Lehmann's bounds on two ¹A₁ levels of BeH₄⁶⁺ (centred tetrahedron, R = 1.5 bohr)

Two electrons move in the continuum around fixed nuclei: H(1), H(2), H(3) and H(4) form a regular tetrahedron, at a distance R from Be at its centre, where R = 1.5. In atomic units Ĥ = h₁ + h₂ + 1/r₁₂, with h = −∇²/2 − 4/r_Be − 1/r_H(1) − 1/r_H(2) − 1/r_H(3) − 1/r_H(4). Energies omit the nuclear repulsion, 4·4/1.5 + 6·1/2.45 ≈ 13.116. The point group is Td, with Be at (0, 0, 0) and H(1) at (0.87, 0.87, 0.87) and the others placed by symmetry. In the sector ¹A₁ (totally symmetric), the levels are E₀ ≤ E₁ ≤ …, with each multiplet counted once. Enclose the lowest few together.

Energy bounds are rounded outwards (lower ones and ρ down, upper ones up), and certified gaps are rounded up. The height above E₀ and its percentage come from the printed bounds.

The states of h below −2.35 are counted by the eigenvalues above 1 of its Birman–Schwinger kernel. Expanding that in 1425 Sturmians, with a bound on the rest, shows that eigenvalue number 15 is at most 0.955, so there are only 14: 3×a₁ + 3×t₂ + e. Gaussian orbitals |i⟩ approximate those, and 2×a₁ + 3×t₂ + e more, marked °, allow for correlation. Bounds on their residuals prove h ≥ Σ eᵢ|i⟩⟨i| − 2.35(1 − P), where P projects on all 27. These are the main ones used below, with their radius about the centre of charge, their mean inverse distance from each kind of centre (which shows where they sit) and their e:

orbital | √⟨r²⟩ | ⟨1/r_Be⟩ | ⟨1/r_H(1)⟩ | e
1a₁ | 0.433 | 4.00 | 0.67 | −10.668
1t₂ | 1.23 | 1.06 | 0.68 | −4.624
2a₁ | 1.42 | 1.13 | 0.67 | −4.546
3a₁ | 2.5 | 0.71 | 0.46 | −2.462
4a₁° | 1.6 | 0.72 | 0.97 | −1.966
5a₁° | 1.5 | 3.77 | 0.61 | −0.250

Without repulsion a configuration has its bare energy, the sum of its e. A state with an electron outside P is only known to lie above −10.668 − 2.35 = −13.018, a ceiling on every bound from these orbitals. Bazley's projection restores part of the repulsion: by Cauchy–Schwarz, 1/r₁₂ is at least the operator that is (Q r₁₂ Q)⁻¹ on a set Q of configurations and 0 elsewhere, so that replacement lowers every level.

Alone in Q, a configuration is lifted by 1/⟨r₁₂⟩, which is less than its true ⟨1/r₁₂⟩, while the others stay at their bare energies. The lowest few are:

sector | configuration | bare | ⟨r₁₂⟩ | bare + 1/⟨r₁₂⟩ | ⟨1/r₁₂⟩
¹A₁ | (1a₁)² | −10.668 − 10.668 = −21.336 | 0.5470 | −19.51 | 2.50
¹A₁ | 1a₁ 2a₁ | −10.668 − 4.546 = −15.214 | 1.371 | −14.48 | 1.04
¹A₁ | 1a₁ 3a₁ | −10.668 − 2.462 = −13.130 | 2.356 | −12.71 | 0.648
¹A₁ | 1a₁ 4a₁° | −10.668 − 1.966 = −12.634 | 1.566 | −12.00 | 0.706
¹A₁ | 1a₁ 5a₁° | −10.668 − 0.250 = −10.918 | 1.123 | −10.03 | 2.21
¹A₁ | (1t₂)² | −4.624 − 4.624 = −9.248 | 1.513 | −8.59 | 0.967
¹A₁ | (2a₁)² | −4.546 − 4.546 = −9.092 | 1.860 | −8.55 | 0.683

That projection supplies a ρ ≤ Eₙ. Take the lowest n Ritz functions ψ of K correlated Gaussians, with upper bounds λ and residuals r = (Ĥ − λ)ψ. If their matrix of (Ĥ − x)(Ĥ − ρ) has k negative eigenvalues, then at least k levels lie between x and ρ, so Eₙ₋ₖ > x. That is Lehmann's bound. Even with half its kinetic energy, h is certified to stay above −21. So with T the electrons' kinetic energy and any s > 0, Ĥ + c ≥ (T + s)/2 for c = 42 + s/2. Dividing the product by Ĥ + c gives a weighted bound, in which (ρ + c)μ takes the place of ‖r‖² when x is near λ, for a certified μ ≥ 2⟨r|(T + s)⁻¹|r⟩. For comparison, "one by one" estimates the gap from applying that to single functions from the top down, each taking as its ρ the better of the result for the level above and Bazley's bound on it.

¹A₁ has 5·6/2 (a₁⊗a₁) + 6·7/2 (t₂⊗t₂) + 2·3/2 (e⊗e) = 39 configurations. With Q made from the lowest orbitals:

orbitals | size of Q | E₀ ≥ | E₁ ≥ | E₂ ≥
1 | 1 | −19.508 | −15.214 | −13.130
4 | 2 | −19.499 | −15.214 | −13.130
5 | 4 | −19.437 | −14.431 | −13.130
8 | 6 | −19.435 | −14.430 | −13.130
14 | 13 | −19.405 | −14.389 | ceiling
20 | 23 | −19.401 | −14.388 | ceiling
27 | 39 | −19.204 | −14.297 | ceiling

Take n = 2, ρ = −13.018, s = 10 and c = 47. In brackets is each Ritz value's gap to its weighted lower bound, with both rounded outwards:

K | λ₀ | λ₁ | seconds
4 | −18.693 (9.361) | −13.907 (7.947) | 0.5
8 | −18.957 (0.438) | −14.142 (4.258) | 1.5
16 | −18.982 (0.104) | −14.229 (0.714) | 4.2
32 | −18.9892 (0.0090) | −14.241 (0.075) | 14
64 | −18.98982 (0.00059) | −14.2427 (0.0053) | 51
128 | −18.989860 (0.000053) | −14.24284 (0.00041) | 210

At K = 128, the certified gaps compare with the estimates from the matrix's diagonal alone:

level | ‖r‖²/(ρ − λ) | unweighted gap | μ(ρ + c)/(ρ − λ) | weighted gap | one by one
E₀ | 1.90/5.971860 ≈ 0.32 | 0.33 | 9.20×10⁻⁶·33.982/5.971860 ≈ 5.2×10⁻⁵ | 0.000053 | 6.3×10⁻⁵
E₁ | 1.38/1.22484 ≈ 1.1 | 1.2 | 1.44×10⁻⁵·33.982/1.22484 ≈ 0.00040 | 0.00041 | 0.00040

level | leading configurations (uncertified) | best enclosure | height above E₀
E₀ | (1a₁)² 98% | [−18.989913, −18.989860] | —
E₁ | 1a₁ 2a₁ 95% | [−14.24325, −14.24284] | [4.746610, 4.747073] (±0.0049%)